The one-dimensional exponential model of B³⁺

Two electrons on a continuous line repel by w(r) = exp(−r/3), in atomic units. A nucleus of charge 5 attracts each with v(x) = −5 exp(−|x|/3). E is the lowest singlet, and E′ the second singlet.

Bounds, including those on v, orbital energies and Onsager's cost, are rounded outwards (lower ones down, upper ones up). Gaps and the percentage recovered come from the printed numbers.

Cutting the line at ±7 with Neumann conditions can only lower E, and v ≥ −0.485 outside. With one or two electrons out there, their repulsion dropped and the rest bounded as below, the energy is at least −3.955 − 0.485 = −4.440 or −2 × 0.485 = −0.970. So a lower bound for |x| < 7 holds on the whole line, up to −4.440.

At the nucleus, v(0) = −5. Inside the cuts, orbitals 1 to 3 have energies of at least −3.955, −2.749, −2.068. Dropping w gives E ≥ −2 × 3.955 = −7.910.

Onsager: w is positive definite, so the two electrons with countercharge 1.7 at 0 have energy ≥ 0, self-terms included. In place of their repulsion, v becomes −3.3 exp(−|x|/3), at a cost of ½(2 + 1.7²)w(0) ≤ 2.445. The new levels inside the cuts give E ≥ −2 × 2.518 − 2.445 = −7.481, recovering 54% of w's effect (about 0.795).

A preliminary trial state gives E ≤ −7.11. Bazley's inequality w ≥ P[P(w + c)⁻¹P]⁻¹P − c holds for any projection P and shift c > 0. If P keeps the orbital products with energy under the cutoff −7.11 + c, all others stay at or above −7.11, and a finite matrix gives the bound. For the orbitals (1,1) alone, ⟨w⟩ ≈ 0.802 would become 1/0.9230 − 0.3 ≈ 0.783 at c = 0.3. The cutoff −6.81 keeps one singlet and gives −7.127. The best trial state's main configurations in the first eight orbitals have these uncertified weights.
orbitals | energy | in that matrix's lowest state | in the best trial state
(1,1) | −2 × 3.955 = −7.910 | 1.0000 | 0.9962
(1,3) | −3.955 − 2.068 = −6.023 | left out | 0.0024
(2,2) | −2 × 2.749 = −5.498 | left out | 0.0011
all others | – | under 0.0005 | 0.0003

Rayleigh–Ritz with walls at ±7 gives upper bounds, and gaps are relative to w's effect, 0.795.
c | cutoff | Neumann states | lower | upper | gap | time
0.3 | −6.81 | 1 | −7.127 | −7.107 | 2.5% | 30 ms
1.5 | −5.61 | 3 | −7.1167 | −7.1116 | 0.64% | 20 ms
3 | −4.11 | 12 | −7.11569 | −7.11492 | 0.097% | 30 ms
5 | −2.11 | 34 | −7.11547 | −7.11518 | 0.036% | 30 ms
10 | 2.89 | 118 | −7.115382 | −7.115326 | 0.0070% | 60 ms
30 | 22.89 | 445 | −7.1153626 | −7.1153567 | 0.00074% | 0.19 s
At the fixed cutoff 2.89, c = 0.5 gives −7.115784, c = 5 gives −7.115428, c = 10 gives −7.115382 and c = 11 gives only the omitted states' 2.89 − 11 = −8.11. Altogether −7.1153626 ≤ E ≤ −7.1153567.

The same method encloses the other state.
state | bound without w (inside the cuts) | main orbitals and weight | lower | upper | minus E
second singlet | −6.704 | (1,2), 98% | −5.9753932 | −5.9753884 | [1.1399635, 1.1399742]

Heavier nuclei give:
nuclear charge | E | E′ − E
6 | [−8.82089, −8.82087] | [1.31967, 1.31970]
7 | [−10.54374, −10.54372] | [1.48910, 1.48914]
9 | [−14.02836, −14.02834] | [1.80517, 1.80521]